Two-electron density-matrix bounds for H₂AsPH₂, (8e, 8o)

The model geometry is Cs, with these bond lengths in Å: As–P 2.35; P–H1, P–H2 1.43; As–H3, As–H4 1.53. Angles: H1–P–As 93°, H3–As–P 92°. Dihedrals: H1–P–As–H3 179°, H2–P–As–H3 −89°. H is the Coulomb Hamiltonian of 8 electrons in the 8 natural orbitals of a ¹A′ CASSCF/cc-pVDZ solution, with 22 inner orbitals (17 a′, 5 a″) kept full. This finite model is defined by its integrals in double precision, and its lower bounds say nothing about the continuum.

Orbitals (Cs labels; main atomic weights):
1 (a′): σ(P–H); P 3p 40%, H1/H2 1s 34%
2 (a″): σ(P–H); H1/H2 1s 43%, P 3p 41%
3 (a′): σ(As–H); As 4p 42%, H3/H4 1s 37%
4 (a″): σ(As–H); H3/H4 1s 48%, As 4p 37%
5 (a″): σ*(As–H); As 4p 41%, H3/H4 1s 39%
6 (a′): σ*(As–H); H3/H4 1s 42%, As 4p 30%
7 (a″): mixed; P 3p 44%, H1/H2 1s 36%
8 (a′): σ*(P–H); H1/H2 1s 41%, P 3p 30%

The determinant Φ with occupations |22220000⟩ lies at −2577.2249 hartree. E is H's lowest singlet eigenvalue, in millihartree (mEh) from there, and −E will be called the correlation energy. How closely does each positivity condition bound E, and what does it forbid?

Energy bounds are rounded outwards (lower ones down, upper ones up). The gaps and percentages that follow come from the printed numbers, and are rounded down where marked ≥.

⟨H⟩ is linear in the one- and two-electron density matrices (the moments), so its minimum under conditions that every state obeys is a lower bound, here certified in interval arithmetic. The minimizing moments are called the optimum. With annihilators a, occupations n = a†a and their total N, ⟨B†B⟩ ≥ 0 for any linear combination B of monomials aa (D), a†a† (Q) or a†a (G). For aaa (T1) or a†aa (T2), the three-electron terms cancel in ⟨B†B + BB†⟩ ≥ 0. The moments are spin-invariant, and obey the sum rules ⟨X(N − 8)⟩ = ⟨XS_z⟩ = 0 for X = 1 or a†a. So the 8 electrons form 10 singlet and 18 triplet pairs, as do the 8 holes. The 580 distinct moments fill blocks of these sizes.
operators | A′ | A″
D, Q, spin 0 | 20 | 16
D, Q, spin 1 | 12 | 16
G, spin 0 | 32 | 32
G, spin 1 | 32 | 32
T1, spin 1/2 | 84 | 84
T1, spin 3/2 | 28 | 28
T2, spin 1/2 | 256 | 256
T2, spin 3/2 | 112 | 112

H couples Φ by V = 100 mEh to a function with occupations |22111100⟩ that lies Δ = 1388 above it, so those two alone reach about Δ/2 − √(V² + Δ²/4) = −7.2. Full CI (900 ¹A′ functions) gives a state Ψ with the leading weights |22220000⟩ 0.950, |22111100⟩ 0.0078, |11220011⟩ 0.0044, |22202000⟩ 0.0038, |20220020⟩ 0.0024, |22020200⟩ 0.0021 and occupations 1.981, 1.975, 1.974, 1.969, 0.031, 0.026, 0.022, 0.022. Ψ proves E ≤ −63.1630 and is numerically exact, so a lower bound's gap to that is its own slack. Among cheaper upper bounds, CISD (81 functions) gives −60.9, CISDT (289 functions) gives −60.9 and CISDTQ (611 functions) gives −63.134.

In the ladder, Pauli caps each spin orbital at one electron. An eigenvalue is the least value of a condition's mean square over B with coefficients of norm 1, and the last column has those below −10⁻⁵ of the next two conditions, at each optimum.
conditions | E ≥ | gap | gap over −E | seconds | eigenvalues
D | −2779 | 2715.837 | 4300% | 0.1 | Q −2.1, G −7.3
D+Pauli | −2744 | 2680.837 | 4244% | 0.1 | Q −1.0, G −6.0
DQ | −285 | 221.837 | 351% | 0.1 | G −3.0, T1 −0.50
DG | −66.34 | 3.177 | 5.0% | 0.2 | Q −0.016, T1 −0.015
DQG | −65.63 | 2.467 | 3.9% | 0.3 | T1 −0.0054, T2 −0.010
DQG+T1 | −63.370 | 0.207 | 0.33% | 0.6 | T2 −0.0026
DQG+T2 | −63.1704 | 0.0074 | 0.012% | 4.1 | –
DQG+T1+T2 | −63.1704 | 0.0074 | 0.012% | 5.2 | –

D alone lets orbital 1 [σ(P–H)] hold 2.88 electrons, and Pauli closes 1.3% of the D gap.

The D+Pauli optimum violates Q, for example on orbital 1 [σ(P–H)]. For B = a†₁↑a†₁↓, B†B = (1−n₁↑)(1−n₁↓) = 1 − n₁↑ − n₁↓ + n₁↑n₁↓ has the mean 0.003 in Ψ, but −0.985 in that optimum. In all, Q closes 92% of the D+Pauli gap. Imposing this inequality alone gives E ≥ −2739, or 0.2% of the gain from Q.

The DQ optimum violates G, for example on orbitals 2 [σ(P–H)], 3 [σ(As–H)], 6 [σ*(As–H)] and 7 [mixed]. Take B₁ = a†₇↓a₃↓ and B₂ = a†₂↑a₆↑.
rounded mean of | Ψ | DQ
B₁†B₁ = n₃↓(1−n₇↓) = n₃↓ − n₃↓n₇↓ | 0.977 | −0.076
B₂†B₂ = (1−n₂↑)n₆↑ = n₆↑ − n₂↑n₆↑ | 0.001 | −0.277
B₁†B₂ = a†₃↓a₇↓a†₂↑a₆↑ = a†₂↑a†₃↓a₇↓a₆↑ | −0.013 | −0.910
The last column's −0.277 for B₂ is already impossible, and the cross term makes it worse. For B = B₁ + B₂, ⟨B†B⟩ = −0.076 − 0.277 − 2×0.910 = −2.173, against 0.952 in Ψ. In all, G closes 99% of the DQ gap. Imposing this 2×2 block alone gains next to nothing. All of G on these 4 orbitals gives E ≥ −260.0, or 11% of the gain from G.

The DG optimum violates Q, for example on orbitals 2 [σ(P–H)], 4 [σ(As–H)], 5 [σ*(As–H)] and 7 [mixed]. Take B₁ = a†₇↑a†₇↓, B₂ = a†₅↑a†₅↓, B₃ = a†₄↑a†₄↓ and B₄ = a†₂↑a†₂↓.
rounded mean of | Ψ | DG
B₁†B₁ = (1−n₇↑)(1−n₇↓) = 1 − n₇↑ − n₇↓ + n₇↑n₇↓ | 0.982 | 0.985
B₂†B₂ = (1−n₅↑)(1−n₅↓) = 1 − n₅↑ − n₅↓ + n₅↑n₅↓ | 0.976 | 0.981
B₃†B₃ = (1−n₄↑)(1−n₄↓) = 1 − n₄↑ − n₄↓ + n₄↑n₄↓ | 0.008 | 0.008
B₄†B₄ = (1−n₂↑)(1−n₂↓) = 1 − n₂↑ − n₂↓ + n₂↑n₂↓ | 0.006 | 0.006
B₁†B₂ = a₇↓a₇↑a†₅↑a†₅↓ = a†₅↑a†₅↓a₇↓a₇↑ | 0.002 | 0.005
B₁†B₃ = a₇↓a₇↑a†₄↑a†₄↓ = a†₄↑a†₄↓a₇↓a₇↑ | −0.018 | −0.039
B₁†B₄ = a₇↓a₇↑a†₂↑a†₂↓ = a†₂↑a†₂↓a₇↓a₇↑ | −0.049 | −0.073
B₂†B₃ = a₅↓a₅↑a†₄↑a†₄↓ = a†₄↑a†₄↓a₅↓a₅↑ | −0.062 | −0.074
B₂†B₄ = a₅↓a₅↑a†₂↑a†₂↓ = a†₂↑a†₂↓a₅↓a₅↑ | −0.021 | −0.050
B₃†B₄ = a₄↓a₄↑a†₂↑a†₂↓ = a†₂↑a†₂↓a₄↓a₄↑ | 0.002 | −0.001
For B = B₁ + B₂ + 6B₃ + 7B₄, the last column gives ⟨B†B⟩ = 0.985 + 0.981 + 36×0.008 + 49×0.006 + 2×0.005 − 12×0.039 − 14×0.073 − 12×0.074 − 14×0.050 − 84×0.001 = −0.604, against 0.772 in Ψ. In all, Q closes 22% of the DG gap. Imposing this 4×4 block alone gains next to nothing. All of Q on these 4 orbitals gives E ≥ −66.28, or 8.5% of the gain from Q.

The DQG optimum violates T1, for example on orbitals 1, 2 [σ(P–H)], 3 [σ(As–H)], 7 [mixed] and 8 [σ*(P–H)]. Take B₁ = a₇↓a₃↑a₂↑ and B₂ = a₈↓a₃↑a₁↑ (braces are anticommutators).
rounded mean of | Ψ | DQG
{B₁†, B₁} = n₂↑n₃↑n₇↓ + (1−n₂↑)(1−n₃↑)(1−n₇↓) = 1 − n₂↑ − n₃↑ − n₇↓ + n₂↑n₃↑ + n₂↑n₇↓ + n₃↑n₇↓ | 0.0046 | 0.0053
{B₂†, B₂} = n₁↑n₃↑n₈↓ + (1−n₁↑)(1−n₃↑)(1−n₈↓) | 0.0048 | 0.0001
{B₁†, B₂} = [n₃↑ + (1−n₃↑)]a†₂↑a†₇↓a₈↓a₁↑ = a†₂↑a†₇↓a₈↓a₁↑ | −0.0030 | −0.0027
In the last column the cross term's size exceeds the Cauchy–Schwarz limit √(0.0053×0.0001) = 0.0007. For B = B₁ + 2B₂, ⟨B†B + BB†⟩ = 0.0053 + 4×0.0001 − 4×0.0027 = −0.0051, against 0.0118 in Ψ. In all, T1 closes 92% of the DQG gap. Imposing this 2×2 block alone gains next to nothing. All of T1 on these 5 orbitals gives E ≥ −65.61, or 0.9% of the gain from T1.

The DQG optimum violates T2, for example on orbitals 2 [σ(P–H)] and 3, 4 [σ(As–H)]. Take B₁ = a†₄↓a₃↑a₂↑, B₂ = a†₂↓a₄↑a₃↑ and B₃ = a†₄↓a₄↑a₃↑.
rounded mean of | Ψ | DQG
{B₁†, B₁} = n₂↑n₃↑(1−n₄↓) + (1−n₂↑)(1−n₃↑)n₄↓ = n₄↓ + n₂↑n₃↑ − n₂↑n₄↓ − n₃↑n₄↓ | 0.00875 | 0.00920
{B₂†, B₂} = (1−n₂↓)n₃↑n₄↑ + n₂↓(1−n₃↑)(1−n₄↑) | 0.00876 | 0.00377
{B₃†, B₃} = n₃↑n₄↑(1−n₄↓) + (1−n₃↑)(1−n₄↑)n₄↓ | 0.00334 | 0.00166
{B₁†, B₂} = [n₃↑ + (1−n₃↑)]a†₂↑a†₂↓a₄↓a₄↑ = a†₂↑a†₂↓a₄↓a₄↑ | 0.00208 | 0.00346
{B₁†, B₃} = −[n₃↑(1−n₄↓) − (1−n₃↑)n₄↓]a†₂↑a₄↑ = −(n₃↑ − n₄↓)a†₂↑a₄↑ | 0.00200 | 0.00223
{B₂†, B₃} = −[n₃↑n₄↑ − (1−n₃↑)(1−n₄↑)]a†₄↓a₂↓ = (1 − n₃↑ − n₄↑)a†₄↓a₂↓ | −0.00313 | −0.00162
For B = B₁ − 2B₂ − 2B₃, the last column gives ⟨B†B + BB†⟩ = 0.00920 + 4×0.00377 + 4×0.00166 − 4×0.00346 − 4×0.00223 − 8×0.00162 = −0.00480, against 0.01579 in Ψ. In all, T2 closes 99.7% of the DQG gap. Imposing this 3×3 block alone gains next to nothing. All of T2 on these 3 orbitals gains next to nothing.

T2 closes 96% of the DQG+T1 gap. Its eigenvalue −0.0026 at that optimum belongs to B = 0.26 n₅↓a₄↑ + 0.25 n₅↑a₄↑ + 0.24 n₆↑a₄↑ − 0.24 n₄↓a₄↑ + 0.23 n₆↓a₄↑ + …

The optima's moments, here and above, are uncertified. In this selection, n with no arrow counts both spins, and S is an orbital's spin.
rounded mean of | Ψ | DQG+T1+T2 | DQG+T1 | DQG | DQ
n₁ | 1.981 | 1.981 | 1.981 | 1.979 | 1.000
n₂ | 1.975 | 1.975 | 1.975 | 1.975 | 1.000
n₃ | 1.974 | 1.974 | 1.974 | 1.973 | 1.000
n₄ | 1.969 | 1.969 | 1.968 | 1.969 | 1.000
n₅ | 0.031 | 0.031 | 0.031 | 0.032 | 1.000
n₆ | 0.026 | 0.026 | 0.026 | 0.026 | 1.000
n₇ | 0.022 | 0.022 | 0.022 | 0.024 | 1.000
n₈ | 0.022 | 0.022 | 0.022 | 0.022 | 1.000
a†₅↑a†₅↓a₄↓a₄↑ | −0.062 | −0.062 | −0.062 | −0.072 | 0.000
a†₇↑a†₇↓a₂↓a₂↑ | −0.049 | −0.050 | −0.051 | −0.066 | 0.000
a†₆↑a†₆↓a₃↓a₃↑ | −0.046 | −0.046 | −0.045 | −0.055 | 0.000
S₅·S₆ | −0.007 | −0.007 | −0.006 | −0.005 | −0.260
S₃·S₄ | −0.007 | −0.007 | −0.006 | −0.006 | −0.368

So −63.1704 ≤ E ≤ −63.1630. CISD provably holds at least 60.9/65.63 ≥ 92.7% of the correlation energy by DQG, and 60.9/63.1704 ≥ 96.4% by DQG+T1+T2.